A spin-6 Bose gas with collision energies 3, 4, 4, 0, 3, 2, 9: bounds for all particle numbers

N bosons of spin f = 6 share one spatial mode, so each has 13 states. With n_F the number of pairs of total spin F = 0, 2, 4, 6, 8, 10, 12,
H = 3 n₀ + 4 n₂ + 4 n₄ + 3 n₈ + 2 n₁₀ + 9 n₁₂.
Bound the ground-state energy E_N for every N, and the energy per pair e = lim 2E_N/N².

Bounds are rounded outwards (lower ones down, upper ones up). Pair fractions are rounded to sum to 1.

The energy per pair is linear in the fractions x_F of pairs with each F, and any condensate bounds it from above. In one Zeeman state the x_F are squared Clebsch–Gordan coefficients, and the energies are about 9 for |6⟩, 5.652 for |5⟩, 5.208 for |4⟩, 4.177 for |3⟩, 4.597 for |2⟩, 4.659 for |1⟩ and 4.594 for |0⟩. The lowest has x = (0, 0, 0, 84/323, 24/133, 1485/7429, 1100/3059). Among all superpositions of two Zeeman states, the following have the two lowest interior minima. The state √p |3⟩ + √(1 − p) |−3⟩ has at most 4.1775 p² + 4.1775 (1 − p)² + 4.2487 p(1 − p), which is at most 3.151 at p = 1/2. The state √p |5⟩ + √(1 − p) |0⟩ has at most (130/23) p² + 4.5938 (1 − p)² + 3.1943 p(1 − p), which is at most 3.321 at p = 17/40. Varying all 13 amplitudes gives e ≤ 2.536, with x ≈ (0.0769, 0, 0, 0.3746, 0, 0.3760, 0.1725).

For k = 1, …, 12, the rank-k multipole's square, N + 2 Σ R_k(F) n_F with the 6j symbol R_k(F) = 13{6 6 F; 6 6 k}, isn't negative. So G_k = Σ R_k(F) x_F ≥ −1/(N − 1), which tends to 0. Minimizing over the x_F under such conditions bounds e from below. Start from e ≥ 0 at x₆ = 1, and each time impose the violated one that gains most. Only the closest runners-up are named, and bounds come from the unrounded minima.
1. G₁ = (−42 x₀ − 39 x₂ − 32 x₄ − 21 x₆ − 6 x₈ + 13 x₁₀ + 36 x₁₂)/42 is −0.5 there. Imposing G₁ ≥ 0 gives e ≥ 1.235, at x₆ = 13/34 and x₁₀ = 21/34. In its place, G₈ (which was −0.33) would give 0.746, G₅ (which was −0.17) would give 0.680 and G₄ (which was −0.27) would give 0.632.
2. G₂ = (770 x₀ + 609 x₂ + 280 x₄ − 105 x₆ − 370 x₈ − 275 x₁₀ + 484 x₁₂)/770 is −3/11 there. Imposing G₂ ≥ 0 gives e ≥ 2.410, at x₀ = 16/65, x₁₀ = 84/115 and x₁₂ = 7/299. In its place, G₄ (which was −0.12) would give 1.604, G₃ (which was −0.091) would give 1.597 and G₈ (which was −0.050) would give 1.366.
3. G₃ = (−308 x₀ − 184 x₂ + 19 x₄ + 140 x₆ + 58 x₈ − 132 x₁₀ + 121 x₁₂)/308 is −0.55 there. Imposing G₃ ≥ 0 gives e ≥ 2.535, at x₀ ≈ 0.077, x₆ ≈ 0.375, x₁₀ ≈ 0.376 and x₁₂ ≈ 0.172. In its place, G₉ (which was −0.22) would give 2.535.
All 12 now hold. As Σ x_F = 1,
3 x₀ + 4 x₂ + 4 x₄ + 3 x₈ + 2 x₁₀ + 9 x₁₂ = 244845/96577 + (386130/96577) G₁ + (453000/96577) G₂ + (21984/96577) G₃ + (917270/572033) x₂ + (111001/39767) x₄ + (181548/55913) x₈,
so for every N, (244845/96577) N(N − 1) − (861114/96577) N ≤ 2E_N ≤ 2.536 N(N − 1).

Before rounding, the two sides agree within 10⁻⁵, so no condensate beats the best one found by more than that, while the mean over all pair states is 29/7. Unrounded, the best condensate has, for k ≤ 8, G₁ ≈ 0, G₂ ≈ 0, G₃ ≈ 0, G₄ ≈ 0, G₅ ≈ 0, G₆ ≈ 0.37, G₇ ≈ 0, G₈ ≈ 0.

At finite N, the bounds on E_N are:
N | ≥ (same certificate) | ≥ (linear program at this N) | ≤ (diagonalization) | ≤ (condensate)
4 | −2.7 | 2.4 | 6.6 | 15.3
5 | 3.0 | 6.1 | 14.6 | 25.4
6 | 11.2 | 12.2 | 24.1 | 38.1
8 | 35.3 | 35.4 | 52.0 | 71.1
9 | 51.1 | 51.1 | 69.8 | 91.3